Bounding H² instead of H: the Majorana–Hubbard model on a graph of six sites and seven bonds

The γᵢ are Hermitian, with γᵢγⱼ + γⱼγᵢ = 2δᵢⱼ, and act on 8 states, of both fermion parities. A string is a Hermitian product such as iγ₁γ₂, and squares to 1. Enclose the lowest eigenvalue E₀ of
  (a) H = −2iγ₁γ₂ − 2iγ₁γ₃ − 2iγ₂γ₃ − 2iγ₃γ₄ − 2iγ₃γ₅ − 2iγ₄γ₆ − 2iγ₅γ₆ − γ₃γ₄γ₅γ₆
  (b) H = iγ₁γ₂ + iγ₁γ₃ + iγ₂γ₃ + iγ₃γ₄ + iγ₃γ₅ − iγ₄γ₆ − iγ₅γ₆ + γ₃γ₄γ₅γ₆

Bounds are rounded outwards (lower ones down, upper ones up). Percentages come from the rounded numbers as printed.

(a) A sum Σ aP of mutually anticommuting strings squares to Σ a², so it is at least −√(Σ a²). Splitting the terms into such groups,
  −2iγ₁γ₃ − 2iγ₂γ₃ − 2iγ₃γ₄ − 2iγ₃γ₅ ≥ −√(4 + 4 + 4 + 4) = −4
  −2iγ₄γ₆ − 2iγ₅γ₆ ≥ −√(4 + 4) = −2√2
  −2iγ₁γ₂ − γ₃γ₄γ₅γ₆ ≥ −3 (term by term)
and E₀ ≥ −7 − 2√2 ≥ −9.8285.

In H², only commuting pairs leave cross terms:
  2(−2iγ₁γ₂)(−2iγ₃γ₄) = −8γ₁γ₂γ₃γ₄
  2(−2iγ₁γ₂)(−2iγ₃γ₅) = −8γ₁γ₂γ₃γ₅
  2(−2iγ₁γ₂)(−2iγ₄γ₆) = −8γ₁γ₂γ₄γ₆
  2(−2iγ₁γ₂)(−2iγ₅γ₆) = −8γ₁γ₂γ₅γ₆
  2(−2iγ₁γ₂)(−γ₃γ₄γ₅γ₆) = 4iγ₁γ₂γ₃γ₄γ₅γ₆
  2(−2iγ₁γ₃)(−2iγ₄γ₆) = −8γ₁γ₃γ₄γ₆
  2(−2iγ₁γ₃)(−2iγ₅γ₆) = −8γ₁γ₃γ₅γ₆
  2(−2iγ₂γ₃)(−2iγ₄γ₆) = −8γ₂γ₃γ₄γ₆
  2(−2iγ₂γ₃)(−2iγ₅γ₆) = −8γ₂γ₃γ₅γ₆
  2(−2iγ₃γ₄)(−2iγ₅γ₆) = −8γ₃γ₄γ₅γ₆
  2(−2iγ₃γ₄)(−γ₃γ₄γ₅γ₆) = −4iγ₅γ₆
  2(−2iγ₃γ₅)(−2iγ₄γ₆) = 8γ₃γ₄γ₅γ₆
  2(−2iγ₃γ₅)(−γ₃γ₄γ₅γ₆) = 4iγ₄γ₆
  2(−2iγ₄γ₆)(−γ₃γ₄γ₅γ₆) = 4iγ₃γ₅
  2(−2iγ₅γ₆)(−γ₃γ₄γ₅γ₆) = −4iγ₃γ₄
So H² = 29 − 8γ₁γ₂γ₃γ₄ − 8γ₁γ₂γ₃γ₅ − 8γ₁γ₂γ₄γ₆ − 8γ₁γ₂γ₅γ₆ + 4iγ₁γ₂γ₃γ₄γ₅γ₆ − 8γ₁γ₃γ₄γ₆ − 8γ₁γ₃γ₅γ₆ − 8γ₂γ₃γ₄γ₆ − 8γ₂γ₃γ₅γ₆ − 4iγ₅γ₆ + 4iγ₄γ₆ + 4iγ₃γ₅ − 4iγ₃γ₄. Shifting H cancels iγ₅γ₆ and iγ₃γ₄: (H − 1)² = 30 + 4iγ₂γ₃ + 4iγ₁γ₃ − 8γ₁γ₂γ₃γ₄ − 8γ₁γ₂γ₃γ₅ − 8γ₁γ₂γ₄γ₆ − 8γ₁γ₂γ₅γ₆ + 4iγ₁γ₂γ₃γ₄γ₅γ₆ + 4iγ₁γ₂ − 8γ₁γ₃γ₄γ₆ − 8γ₁γ₃γ₅γ₆ − 8γ₂γ₃γ₄γ₆ − 8γ₂γ₃γ₅γ₆ + 2γ₃γ₄γ₅γ₆ + 8iγ₄γ₆ + 8iγ₃γ₅.

Grouping again,
  4iγ₁γ₃ + 4iγ₂γ₃ + 8iγ₃γ₅ ≤ √(16 + 16 + 64) = 4√6
  −8γ₁γ₂γ₃γ₄ − 8γ₁γ₂γ₄γ₆ − 8γ₁γ₃γ₄γ₆ − 8γ₂γ₃γ₄γ₆ ≤ √(64 + 64 + 64 + 64) = 16
  8iγ₄γ₆ − 8γ₁γ₂γ₅γ₆ − 8γ₁γ₃γ₅γ₆ − 8γ₂γ₃γ₅γ₆ ≤ √(64 + 64 + 64 + 64) = 16
  4iγ₁γ₂ − 8γ₁γ₂γ₃γ₅ + 2γ₃γ₄γ₅γ₆ + 4iγ₁γ₂γ₃γ₄γ₅γ₆ ≤ 18 (term by term)
Thus (H − 1)² ≤ 80 + 4√6 and E₀ ≥ −8.4762.

For an upper bound, start from the state with iγ₁γ₂ = iγ₃γ₅ = iγ₄γ₆ = 1. With c = cos θ and s = sin θ, U = exp(iθG/2) has U†PU = cP + i·sPG if P anticommutes with G. Apply U in turn for
  G = iγ₂γ₃, c₁ = 12/13, s₁ = 5/13
  G = iγ₂γ₅, c₂ = 12/13, s₂ = 5/13
Only products of the fixed strings have nonzero means in the starting state, so ⟨iγ₁γ₂⟩ = ⟨iγ₃γ₅⟩ = ⟨γ₃γ₄γ₅γ₆⟩ = c₁c₂ = 144/169, ⟨iγ₁γ₃⟩ = s₁ = 5/13, ⟨iγ₂γ₃⟩ = c₁s₂ = 60/169, ⟨iγ₃γ₄⟩ = ⟨iγ₅γ₆⟩ = 0, ⟨iγ₄γ₆⟩ = 1. This gives ⟨H⟩ = −2·(144/169) − 2·(5/13) − 2·(60/169) − 2·(144/169) − 2 − 144/169 = −1308/169 ≤ −7.7396.

Hence −8.4762 ≤ E₀ ≤ −7.7396, a gap of 9.5% of the trial energy's depth below the spectrum's mean (at 0). Numerically (uncertified) E₀ ≈ −7.8641, so the lower bound has 83% of the slack.

(b) Grouping the terms,
  iγ₁γ₃ + iγ₂γ₃ + iγ₃γ₄ + iγ₃γ₅ ≥ −√(1 + 1 + 1 + 1) = −2
  −iγ₄γ₆ − iγ₅γ₆ ≥ −√(1 + 1) = −√2
  iγ₁γ₂ + γ₃γ₄γ₅γ₆ ≥ −2 (term by term)
and E₀ ≥ −4 − √2 ≥ −5.4143.

The cross terms are
  2(iγ₁γ₂)(iγ₃γ₄) = −2γ₁γ₂γ₃γ₄
  2(iγ₁γ₂)(iγ₃γ₅) = −2γ₁γ₂γ₃γ₅
  2(iγ₁γ₂)(−iγ₄γ₆) = 2γ₁γ₂γ₄γ₆
  2(iγ₁γ₂)(−iγ₅γ₆) = 2γ₁γ₂γ₅γ₆
  2(iγ₁γ₂)(γ₃γ₄γ₅γ₆) = 2iγ₁γ₂γ₃γ₄γ₅γ₆
  2(iγ₁γ₃)(−iγ₄γ₆) = 2γ₁γ₃γ₄γ₆
  2(iγ₁γ₃)(−iγ₅γ₆) = 2γ₁γ₃γ₅γ₆
  2(iγ₂γ₃)(−iγ₄γ₆) = 2γ₂γ₃γ₄γ₆
  2(iγ₂γ₃)(−iγ₅γ₆) = 2γ₂γ₃γ₅γ₆
  2(iγ₃γ₄)(−iγ₅γ₆) = 2γ₃γ₄γ₅γ₆
  2(iγ₃γ₄)(γ₃γ₄γ₅γ₆) = −2iγ₅γ₆
  2(iγ₃γ₅)(−iγ₄γ₆) = −2γ₃γ₄γ₅γ₆
  2(iγ₃γ₅)(γ₃γ₄γ₅γ₆) = 2iγ₄γ₆
  2(−iγ₄γ₆)(γ₃γ₄γ₅γ₆) = −2iγ₃γ₅
  2(−iγ₅γ₆)(γ₃γ₄γ₅γ₆) = 2iγ₃γ₄
So H² = 8 − 2γ₁γ₂γ₃γ₄ − 2γ₁γ₂γ₃γ₅ + 2γ₁γ₂γ₄γ₆ + 2γ₁γ₂γ₅γ₆ + 2iγ₁γ₂γ₃γ₄γ₅γ₆ + 2γ₁γ₃γ₄γ₆ + 2γ₁γ₃γ₅γ₆ + 2γ₂γ₃γ₄γ₆ + 2γ₂γ₃γ₅γ₆ − 2iγ₅γ₆ + 2iγ₄γ₆ − 2iγ₃γ₅ + 2iγ₃γ₄. Shifting H cancels iγ₅γ₆ and iγ₃γ₄: (H − 1)² = 9 − 2iγ₂γ₃ − 2iγ₁γ₃ − 2γ₁γ₂γ₃γ₄ − 2γ₁γ₂γ₃γ₅ + 2γ₁γ₂γ₄γ₆ + 2γ₁γ₂γ₅γ₆ + 2iγ₁γ₂γ₃γ₄γ₅γ₆ − 2iγ₁γ₂ + 2γ₁γ₃γ₄γ₆ + 2γ₁γ₃γ₅γ₆ + 2γ₂γ₃γ₄γ₆ + 2γ₂γ₃γ₅γ₆ − 2γ₃γ₄γ₅γ₆ + 4iγ₄γ₆ − 4iγ₃γ₅.

Grouping again,
  −2iγ₁γ₃ − 2iγ₂γ₃ + 2γ₁γ₂γ₄γ₆ ≤ √(4 + 4 + 4) = 2√3
  −2γ₁γ₂γ₃γ₄ − 4iγ₃γ₅ + 2γ₁γ₃γ₄γ₆ + 2γ₂γ₃γ₄γ₆ ≤ √(4 + 16 + 4 + 4) = 2√7
  4iγ₄γ₆ + 2γ₁γ₂γ₅γ₆ + 2γ₁γ₃γ₅γ₆ + 2γ₂γ₃γ₅γ₆ ≤ √(16 + 4 + 4 + 4) = 2√7
  −2iγ₁γ₂ − 2γ₁γ₂γ₃γ₅ − 2γ₃γ₄γ₅γ₆ + 2iγ₁γ₂γ₃γ₄γ₅γ₆ ≤ 8 (term by term)
Thus (H − 1)² ≤ 17 + 2√3 + 4√7 and E₀ ≥ −4.572.

For an upper bound, start from the state with iγ₁γ₂ = iγ₃γ₅ = −1, iγ₄γ₆ = 1. Apply U in turn for
  G = iγ₂γ₃, c₁ = 24/25, s₁ = 7/25
  G = iγ₂γ₅, c₂ = 24/25, s₂ = 7/25
Then ⟨iγ₁γ₂⟩ = ⟨iγ₃γ₅⟩ = ⟨γ₃γ₄γ₅γ₆⟩ = −c₁c₂ = −576/625, ⟨iγ₁γ₃⟩ = −s₁ = −7/25, ⟨iγ₂γ₃⟩ = −c₁s₂ = −168/625, ⟨iγ₃γ₄⟩ = ⟨iγ₅γ₆⟩ = 0, ⟨iγ₄γ₆⟩ = 1. This gives ⟨H⟩ = −576/625 − 7/25 − 168/625 − 576/625 − 1 − 576/625 = −4.3136.

Hence −4.572 ≤ E₀ ≤ −4.3136, a gap of 6.0% of the trial energy's depth below the spectrum's mean (at 0). Numerically E₀ ≈ −4.3525, so the lower bound has 85% of the slack.